11 repelling beads joined by 10 springs into a star with arms of 1, 2, 2, 2 and 3 springs

Classical beads a to k move in three dimensions. Each of the springs ab, bc, cd, ce, cg, ci, ef, gh, ij, jk has the energy r²/2, and each of the 55 pairs of beads adds 1/r, r being their distance. Springs can cross. Enclose the lowest energy E₀.

Bounds are rounded outwards (lower ones down, upper ones up), the best c down, and energies in other dimensions up. Unless stated otherwise, gaps come from the printed bounds.

For any w > 0, 1/r ≥ m(w) − wr²/2 with m = (3/2)w^(1/3), and equality at w = 1/r³. Giving each pair a weight w leaves Σ m(w) plus a quadratic form in the positions, with the matrix Ω = L − L(w), where L is the springs' graph Laplacian and L(w) that of the weights. So Ω ⪰ 0 proves E₀ ≥ Σ m(w).

Equal weights. The degrees are 1, 2, 5, 1, 2, 1, 2, 1, 2, 2, 1, and det(λ − L) = λ(λ² − 3λ + 1)²(λ⁶ − 14λ⁵ + 70λ⁴ − 160λ³ + 173λ² − 80λ + 11). Its lowest nonzero root, 0.2296, must cover the eigenvalue 11w of L(w), so w = 0.02087 (rounded down) and E₀ ≥ 22.71.

Paths. There are 10, 15, 17, 10, 3 pairs at graph distances D = 1, 2, 3, 4, 5. Try w = c/D³. By Cauchy–Schwarz a pair's r² is at most D times the sum of r² along a shortest path, so it loads each spring there by c/D², shared equally among such paths. The loads, divided by c, are
ci: 1 + 5/4 + 8/9 + 7/16 + 3/25 = 3.6964
bc ce cg: 1 + 5/4 + 7/9 + 4/16 + 1/25 = 3.3178
ij: 1 + 2/4 + 5/9 + 7/16 + 3/25 = 2.6131
cd: 1 + 4/4 + 4/9 + 1/16 = 2.5069
ab ef gh: 1 + 1/4 + 4/9 + 3/16 + 1/25 = 1.9219
jk: 1 + 1/4 + 1/9 + 4/16 + 3/25 = 1.7311
Loads up to 1 keep Ω ⪰ 0, so c ≈ 0.2705. The unrounded c gives m ≈ 0.9701, 0.4851, 0.3234, 0.2425, 0.1940 and E₀ ≥ 25.48. Testing Ω directly allows c = 0.3887, for 28.75.

Free weights. E is convex in the Gram matrix of the beads, so its minimum in 10 dimensions is easy to find, and its unrounded distances give the best w, here rounded down.
pairs | D | r | w | m | r in 3D
ab ef gh | 1 | 1.219 | 0.552 | 1.2305 | 1.22
bc ce cg | 1 | 1.610 | 0.239 | 0.9309 | 1.59–1.63
cd | 1 | 1.323 | 0.431 | 1.1331 | 1.30
ci | 1 | 1.720 | 0.196 | 0.8713 | 1.74
ij | 1 | 1.403 | 0.362 | 1.0690 | 1.41
jk | 1 | 1.169 | 0.625 | 1.2825 | 1.17
ac cf ch | 2 | 2.829 | 0.0441 | 0.5300 | 2.81–2.85
bd de dg | 2 | 2.248 | 0.0879 | 0.6669 | 1.97–2.89
be bg eg | 2 | 2.552 | 0.0601 | 0.5876 | 2.37–2.76
bi ei gi | 2 | 2.722 | 0.0495 | 0.5508 | 2.54–2.93
cj | 2 | 3.123 | 0.0328 | 0.4802 | 3.14
di | 2 | 2.330 | 0.079 | 0.6436 | 2.06
ik | 2 | 2.572 | 0.0587 | 0.5830 | 2.58
ad df dh | 3 | 3.305 | 0.0276 | 0.4533 | 2.99–4.11
ae ag bf bh eh fg | 3 | 3.594 | 0.0215 | 0.4171 | 3.35–3.84
ai fi hi | 3 | 3.782 | 0.0184 | 0.3960 | 3.55–4.03
bj ej gj | 3 | 3.968 | 0.016 | 0.3780 | 3.76–4.21
ck | 3 | 4.292 | 0.0126 | 0.3490 | 4.31
dj | 3 | 3.568 | 0.022 | 0.4203 | 3.26
af ah fh | 4 | 4.479 | 0.0111 | 0.3346 | 4.18–4.80
aj fj hj | 4 | 4.885 | 0.00857 | 0.3070 | 4.59–5.21
bk ek gk | 4 | 5.070 | 0.00767 | 0.2958 | 4.86–5.33
dk | 4 | 4.670 | 0.00981 | 0.3211 | 4.34
ak fk hk | 5 | 5.903 | 0.00486 | 0.2541 | 5.58–6.26
Ω has the diagonal 0.279, 0.885, 3.478, 0.112, 0.885, 0.279, 0.885, 0.279, 1.101, 0.884, 0.256, and exact elimination finds only the positive pivots 0.279, 0.166, 0.602, 0.003, 0.594, 0.001, 0.502, 0.001, 0.163, 0.007. So E₀ ≥ 30.40. Weights of 14 digits (0.01 s) give 30.41, and with the best of 150 descents in 3D,
30.41 ≤ E₀ ≤ 30.59.

Relative to the upper bound, the gap is 26% with equal weights, 17% with paths, 6.0% with the best c and 0.59% with free weights. The relaxed optimum spans 4 dimensions (numerically), with Σx² = 33.4, 13.3, 13.3, 2.69 along its principal axes. The trial has Σx² = 36.0, 15.3, 12.3. Of the gap, from unrounded values, 0.4% is the quadratic form Ω, and the tangents lose 99.6%, led by the rows of bd (40.6%), ad (19.3%) and ae (6.2%). The best energies found in 1D (39.46) and in 2D (31.13) obey the same bound.